Contact forces on a line: energy bounds for ABC with masses 1 : 2 : 1

Particles on a continuous line, at zero total momentum, have H = Σpᵢ²/2mᵢ − Σgᵢⱼ δ(xᵢ − xⱼ), with ħ = 1, masses m_A = 1, m_B = 2 and m_C = 1, and couplings g_AC = 2, g_BC = 1 and g_AB = 1, 2 or 5. Bound the bottom E of the spectrum of ABC, and test its stability.

Bounds given as decimals are rounded outwards (lower ones down, upper ones up), and decimal values of ε down. Percentages come from the printed numbers.

Pairs. If the kinetic energy is shared out as Σaᵢⱼpᵢⱼ², with pᵢⱼ conjugate to xᵢ − xⱼ, each attractive pair contributes at least −g²/4a. With μ the reduced mass, the naive a = 1/(4μ) drops the pairs' overall motion, and Hall and Post's a = (mᵢ + mⱼ)/(2μΣm) does not. Their optimized version also mixes spectators' momenta into each pᵢⱼ (particles are numbered alphabetically). Percentages are gaps to the best upper bound, relative to its size.
For g_AB = 1, the attractive pairs AB, AC and BC get a = (3/8, 1/2, 3/8) and E ≥ −2/3 − 2 − 2/3 = −10/3 (54%), or a = (9/16, 1/2, 9/16) and E ≥ −4/9 − 2 − 4/9 = −26/9 (34%). With p₁₂ = (p₁ − p₂)/2 + (1/26)p₃, p₁₃ = (p₁ − p₃)/2 and p₂₃ = (p₂ − p₃)/2 − (1/26)p₁, the shares can be a = (0.4225, 0.8200, 0.4225), rounded down, and E ≥ −2.403 (11%).
For g_AB = 2, the attractive pairs AB, AC and BC get a = (3/8, 1/2, 3/8) and E ≥ −8/3 − 2 − 2/3 = −16/3 (55%), or a = (9/16, 1/2, 9/16) and E ≥ −16/9 − 2 − 4/9 = −38/9 (23%). With p₁₂ = (p₁ − p₂)/2 − (1/50)p₃, p₁₃ = (p₁ − p₃)/2 + (2/17)p₂ and p₂₃ = (p₂ − p₃)/2 + (3/22)p₁, the shares can be a = (0.6024, 0.6973, 0.3451), rounded down, and E ≥ −3.819 (11%).
For g_AB = 5, the attractive pairs AB, AC and BC get a = (3/8, 1/2, 3/8) and E ≥ −50/3 − 2 − 2/3 = −58/3 (78%), or a = (9/16, 1/2, 9/16) and E ≥ −100/9 − 2 − 4/9 = −122/9 (25%). With p₁₂ = (p₁ − p₂)/2 − (1/10)p₃, p₁₃ = (p₁ − p₃)/2 + (11/34)p₂ and p₂₃ = (p₂ − p₃)/2 + (3/8)p₁, the shares can be a = (0.7293, 0.5253, 0.2770), rounded down, and E ≥ −11.38 (4.6%).

Orderings. Cut space into the orderings of the particles, and split each contact's g into shares y and y′ for the two orderings that meet there. In one ordering, give the particles numbers u that step up by y from left to right. Completing the squares |∂ᵢΨ + 2mᵢuᵢΨ|², with Σmu shifted to 0, absorbs those shares and leaves the energy ε = −2[Σmu² − (Σmu)²/Σm], so E ≥ min ε. One choice is y = g/2. Another is Barta's, 2mᵢuᵢ = −∂ᵢ ln ψ for ψ = exp(−Σκᵢⱼ|xᵢ − xⱼ|) with κ = μg, and then ε is ψ's local energy. Mirror images are counted together.
For g_AB = 1, κ = 2/3 (AB), 1 (AC) and 2/3 (BC).
ordering | ε for y = g/2 | 2mu from ψ | its ε
ABC | −1 | −5/3, 0, 5/3 | −25/9
ACB | −3 | −5/3, 1/3, 4/3 | −17/9
BAC | −3 | −4/3, −1/3, 5/3 | −17/9
Halving is limited by ACB, where u = (0, 1, 3/2) and E ≥ −2[11/2 − 4²/4] = −3 (39%). Barta's choice is limited by ABC, and gives E ≥ −25/9 (29%).
For g_AB = 2, κ = 4/3 (AB), 1 (AC) and 2/3 (BC).
ordering | ε for y = g/2 | 2mu from ψ | its ε
ABC | −19/8 | −7/3, 2/3, 5/3 | −38/9
ACB | −3 | −7/3, 1/3, 2 | −34/9
BAC | −11/2 | −2, 1/3, 5/3 | −22/9
Halving is limited by BAC, where u = (0, 1, 2) and E ≥ −2[5 − 3²/4] = −11/2 (60%). Barta's choice is limited by ABC, and gives E ≥ −38/9 (23%).
For g_AB = 5, κ = 10/3 (AB), 1 (AC) and 2/3 (BC).
ordering | ε for y = g/2 | 2mu from ψ | its ε
ABC | −11 | −13/3, 8/3, 5/3 | −113/9
ACB | −3 | −13/3, 1/3, 4 | −121/9
BAC | −19 | −4, 7/3, 5/3 | −73/9
Halving is limited by BAC, where u = (0, 5/2, 7/2) and E ≥ −2[37/2 − 6²/4] = −19 (75%). Barta's choice is limited by ACB, and gives E ≥ −121/9 (24%).

Best shares. Maximizing min ε, with y + y′ ≥ g at each contact, is a convex problem, whose solution is rounded here. The last column compares its multipliers with the orderings' probabilities in the best one-term trial state, each rounded so that they add up to 1. For g_AB = 1:
ordering | y | ε | probability
ABC | 0.736, 0.736 | −2.167 | 0.342 / 0.304
ACB | 1, 0.264 | −2.168 | 0.329 / 0.348
BAC | 0.264, 1 | −2.168 | 0.329 / 0.348
So E ≥ −2.168, and with six decimals in y, E ≥ −2.1672 (0.42%, 0.05 s).
For g_AB = 2:
ordering | y | ε | probability
ABC | 1.189, 0.628 | −3.459 | 0.377 / 0.350
ACB | 1.229, 0.372 | −3.457 | 0.293 / 0.283
BAC | 0.811, 0.771 | −3.458 | 0.330 / 0.367
So E ≥ −3.459, and with six decimals in y, E ≥ −3.458 (0.61%, 0.01 s).
For g_AB = 5:
ordering | y | ε | probability
ABC | 2.59, 0.29 | −10.94 | 0.426 / 0.412
ACB | 2.14, 0.71 | −10.92 | 0.206 / 0.186
BAC | 2.41, −0.14 | −10.98 | 0.368 / 0.402
So E ≥ −10.98, and with six decimals in y, E ≥ −10.947 (0.58%, 0.01 s).

Upper bounds. The state exp(−Σ c × gap between neighbours) is continuous if each rate c depends only on the two groups that the gap separates, and an ordering then has weight Π1/c, as does its mirror image.
For g_AB = 1, ψ has c = 5/3 (A|BC), 4/3 (B|AC) and 5/3 (C|AB), and the weighted mean of its ε gives E ≤ −15/7. Rates (1.6, 1.4, 1.6) give −2.1495, and a sum of six such terms gives −2.1581 (0.6 s).
For g_AB = 2, ψ has c = 7/3 (A|BC), 2 (B|AC) and 5/3 (C|AB), and the weighted mean of its ε gives E ≤ −92/27. Rates (2.2, 2.1, 1.7) give −3.425, and a sum of six such terms gives −3.437 (0.9 s).
For g_AB = 5, ψ has c = 13/3 (A|BC), 4 (B|AC) and 5/3 (C|AB), and the weighted mean of its ε gives E ≤ −97/9. Rates (4.1, 4.2, 1.9) give −10.850, and a sum of six such terms gives −10.884 (0.8 s).

Result. The same method bounds the fragments, whose energies are the break-up thresholds. For g_AB = 1, −2.1672 ≤ E ≤ −2.1581. The thresholds obey E(AC) ≥ −1, E(AB) ≥ −1/3 and E(BC) ≥ −1/3, so ABC is stable by at least 1.1. For g_AB = 2, −3.458 ≤ E ≤ −3.437. The thresholds obey E(AB) ≥ −4/3, E(AC) ≥ −1 and E(BC) ≥ −1/3, so ABC is stable by at least 2.1. For g_AB = 5, −10.947 ≤ E ≤ −10.884. The thresholds obey E(AB) ≥ −25/3, E(AC) ≥ −1 and E(BC) ≥ −1/3, so ABC is stable by at least 2.5.